Free energy of the three-species Widom–Rowlinson gas on the square lattice

The infinite square lattice has a site at each integer (x,y). Bonds join sites that differ by (1,0) or (0,1). Each site is empty (0, with n = 0) or holds a particle a, b or c (n = 1). cᵢⱼ is 1 for two particles of different species and otherwise 0. The Boltzmann weight has a factor (1 − cᵢⱼ) for each bond and 4^nᵢ for each site. Bound κ = lim Z^(1/N), where Z sums these weights on a rectangle of N sites with free boundaries. The free energy per site is −kT ln κ.

Bounds are rounded outwards (lower ones down, upper ones up), and the gaps between them come from the printed numbers.

Let λₙ and μₙ be the growth factors of Z per row on an open strip and on a cylinder, with rows of n sites. Building Z column by column instead uses a matrix S that is symmetric, because the weights are mirror symmetric. Rayleigh's principle for S, with half of a strip as trial vector, gives κ^(n−m) ≥ λₙ/λₘ for odd m < n, and tr Sⁿ gives κⁿ ≤ μₙ for even n (Calkin–Wilf).

Each growth factor is the top eigenvalue of a transfer matrix T. Rows equivalent under spatial symmetry, exchanging b with c or exchanging a with b form one class. Entry (i, j) sums the weights of all rows of class j that can follow one of class i. Rows that are forbidden, or that nothing can follow, are left out.

Strip of 1, on 0, a: T = [1 12; 1 4], so λ₁ = (5 + √57)/2 ≈ 6.2749.
Strip of 2, on 00, 0a, aa: T = [1 24 48; 1 16 16; 1 8 16] has the characteristic factor x³ − 33x² + 88x + 256, so λ₂ ≈ 29.753. Closing it changes nothing, so μ₂ = λ₂.
Strip of 3, on 000, 00a, 0a0, 0aa, a0a, a0b, aaa: T = [1 24 12 96 48 96 192; 1 16 12 64 16 32 64; 1 24 4 32 48 96 64; 1 16 4 32 16 32 64; 1 8 12 32 16 0 64; 1 8 12 32 0 16 0; 1 8 4 32 16 0 64] maps (27, 13, 15, 10, 9, 5, 8) to (3927, 1871, 2143, 1431, 1287, 711, 1167), so 711/5 ≤ λ₃ ≤ 1167/8. Numerically, λ₃ ≈ 144.13.
Cylinder of 3, on 000, 00a, 0aa, aaa: T = [1 36 144 192; 1 28 80 64; 1 20 48 64; 1 12 48 64] maps (35, 17, 13, 12) to (4823, 2319, 1767, 1631), so 1631/12 ≤ μ₃ ≤ 4823/35. Numerically, μ₃ ≈ 136.04.
Cylinder of 4, on 0000, 000a, 00aa, 0a0a, 0a0b, 0aaa, aaaa: T = [1 48 192 96 192 768 768; 1 40 128 64 128 384 256; 1 32 96 32 64 256 256; 1 32 64 64 96 256 256; 1 32 64 48 112 128 0; 1 24 64 32 32 256 256; 1 16 64 32 0 256 256], so μ₄ ≈ 662.72.

Each eigenvalue lies between a Rayleigh quotient and the largest ratio (Tv)ᵢ/vᵢ of a positive vector (Collatz–Wielandt), and what follows uses those enclosures unrounded, or the exact values. The table takes the best m, and gives the least gap so far in ln κ over the estimated entropy, Δ ≈ 0.54 per site. The time at n = 5 includes finding μ₅.
n | m | κ ≥ | κ ≤ | gap/Δ | time
2 | 1 | 4.7415 | 5.4547 | 26% | <0.01 s
3 | 1 | 4.7925 | – | 24% | <0.01 s
4 | 3 | 4.8834 | 5.0738 | 7.1% | <0.01 s
5 | 3 | 4.9004 | – | 6.4% | 0.01 s
6 | 5 | 4.9448 | 5.0296 | 3.1% | 0.04 s
7 | 5 | 4.9555 | – | 2.7% | 0.04 s
8 | 7 | 4.9821 | 5.0204 | 1.4% | 1 s
9 | 7 | 4.9879 | – | 1.2% | 1 s

The trial vector may also weight the states 0, a, b, c along each side of the strip: (3, 3, 1, 1) lifts √(λ₃/λ₁) from 4.7925 to 5.0157, and (1, 1, 0, 0) lifts √(λ₅/λ₃) from 4.9004 to 5.0162.

Altogether 5.0162 ≤ κ ≤ 5.0204, so 1.61267 ≤ ln κ ≤ 1.61351. With all weights raised to the powers 1 ∓ 0.2, μ₈ gives κ ≤ 4.0843 and κ ≤ 6.2868. As ln κ is convex in that power, chords to κ ≥ 5.0162 bound its slope, the mean log weight per site: 1.02 ≤ ⟨ln w⟩ ≤ 1.13. So the entropy has 0.48 ≤ ln κ − ⟨ln w⟩ ≤ 0.60.